Grand potential of free fermions on the cubic net of linked octahedra at T = 1/2

The infinite cubic net of linked octahedra has sites A to F in each cell (r₁,r₂,r₃). The bonds are A–B, A–C, A–D, A–E, A–F(0,0,−1), B–C, B–D, B–E(0,−1,0), B–F, C–D(−1,0,0), C–E, C–F, D–E, D–F, E–F and their translates, where a bare letter means cell 0. Spinless fermions hop with the one-particle matrix h, whose elements are −1 on every bond, with site energies −1 measured from the chemical potential. With Boltzmann's constant 1, bound W = −1/2 − T ln 2 − Ω, where Ω is the grand potential per site.

Bounds are rounded outwards (lower ones down, upper ones up), and the gaps between them come from the printed numbers.

Over h's eigenvalues ε, Ω = ⟨ε⟩/2 − T⟨ln 2cosh(ε/2T)⟩. So W is the mean of g(x) = (1/2) ln cosh(√x) over the spectrum of x = h². As a sum of T ln(1 + x/ν²) over Matsubara frequencies ν, g has derivatives of alternating sign. The largest absolute row sum of h is 6, so x ≤ 36.

Summing the squares in a row of hᵏ gives the diagonal of h²ᵏ.
h²: 6×1² = 6; h⁴: 6² + 5×4² + 2² + 8×1² = 128; h⁶: 24² + 4×23² + 20² + 12² + 8×5² + 2×4² + 20×1² = 3488.

For k = 0, 1, …, the moments mₖ = ⟨xᵏ⟩ begin 1, 6, 128, 3488, 99368, 2886256, 85125920, 2545260864. The means of (36 − x)xᵏ begin 30, 88, 1120, 26200, 690992, 18779296.

A Gauss, Radau or Lobatto rule replaces the spectrum by a few weighted nodes with the same moments up to order K, fixing none, one or both ends of x's range as nodes. The others are the roots of a polynomial that is orthogonal under the weight which vanishes at those ends. The rule integrates a Hermite interpolant of g, whose remainder has one sign, so rules with a node at 0 give lower bounds and the others upper bounds.
K = 1: Lobatto gives (5/6) g(0) + (1/6) g(36), so W ≥ 0.442.
   Gauss gives g(6), so W ≤ 0.882.
K = 2: Radau gives (23/32) g(0) + (9/32) g(64/3), so W ≥ 0.552.
   Radau gives (225/248) g(44/15) + (23/248) g(36) ≈ 0.4770 + 0.2461, so W ≤ 0.724.
K = 3: Lobatto gives (202/315) g(0) + 0.2971 g(140/11) + (71/1152) g(36) ≈ 0 + 0.4271 + 0.1635, so W ≥ 0.590.
   Gauss, from the roots of 23x² − 680x + 1136, gives 0.8377 g(1.777) + 0.1623 g(27.79) ≈ 0.296 + 0.372, so W ≤ 0.668.
K = 4: Radau, from the roots of 284x² − 9359x + 34560, gives 0.4270 g(0) + 0.4271 g(4.238) + 0.1459 g(28.72) ≈ 0 + 0.295 + 0.340, so W ≥ 0.635.
   Radau, from the roots of 1616x² − 42965x + 65700, gives 0.8240 g(1.629) + 0.1519 g(24.96) + 0.02406 g(36) ≈ 0.271 + 0.327 + 0.064, so W ≤ 0.662.
K = 5: Lobatto, from the roots of 16425x² − 491614x + 1366735, gives 0.3280 g(0) + 0.51258 g(3.101) + 0.14509 g(26.83) + 0.014374 g(36) ≈ 0 + 0.281 + 0.325 + 0.038, so W ≥ 0.644.
   Gauss, from the roots of 7379x³ − 347002x² + 3967790x − 5128436, gives 0.8022 g(1.477) + 0.07662 g(15.83) + 0.1212 g(29.72) ≈ 0.2433 + 0.1259 + 0.2884, so W ≤ 0.658.
K = 6: Radau, from the roots of 1282109x³ − 74681182x² + 1163593280x − 2642097356, gives 0.2830 g(0) + 0.5505 g(2.725) + 0.09950 g(23.96) + 0.06704 g(31.56) ≈ 0 + 0.2735 + 0.2090 + 0.1651, so W ≥ 0.6476.
   Radau, from the roots of 8068009x³ − 297526382x² + 2161403440x − 2278526356, gives 0.750098 g(1.26785) + 0.09900 g(8.096) + 0.139635 g(27.5134) + 0.01127 g(36) ≈ 0.19985 + 0.10670 + 0.31782 + 0.02990, so W ≤ 0.6543.

Gaps are relative to the last row's midpoint, W ≈ 0.650, and some odd K are skipped.
K | W ≥ | W ≤ | gap/W
6 | 0.6476 | 0.6543 | 1.0%
7 | 0.6482 | 0.6511 | 0.45%
8 | 0.6486 | 0.6502 | 0.25%
10 | 0.64940 | 0.64977 | 0.057%
12 | 0.64954 | 0.64966 | 0.018%
14 | 0.649564 | 0.649591 | 0.0042%
These rules and 14 exact moments took 1 s. The high-temperature series begins 3/2 − 16/3 + 1744/45 − 211157/630 ≈ −300.2, with growing terms. At K = 8, knowing only x ≤ 72 gives W ≤ 0.6507, and having no ceiling W ≤ 0.6511, which multiply the gap by 1.3 and 1.6.

Now reverse the hopping's sign on the A–C bonds.
At A and C, h²: 6×1² = 6; h⁴: 6² + 4² + 4×2² + 8×1² = 76; h⁶: 17² + 16² + 2×15² + 12² + 10² + 5×5² + 2×3² + 2×2² + 22×1² = 1412.
At B and E, h²: 6×1² = 6; h⁴: 6² + 3×4² + 3×2² + 8×1² = 104; h⁶: 2×21² + 20² + 16² + 2×15² + 12² + 4×5² + 2×4² + 4×3² + 20×1² = 2320.
At D and F, h²: 6×1² = 6; h⁴: 6² + 4×4² + 2×2² + 8×1² = 116; h⁶: 24² + 3×21² + 17² + 12² + 10² + 5×5² + 2×3² + 2×2² + 21×1² = 2604.
The moments become 1, 6, 296/3, 2112, 147512/3, 3554008/3, …, first differing at m₂. With the same K for both models, it takes K = 4 to prove that this lowers Ω, by W ≥ 0.679 against the old bound, W ≤ 0.662.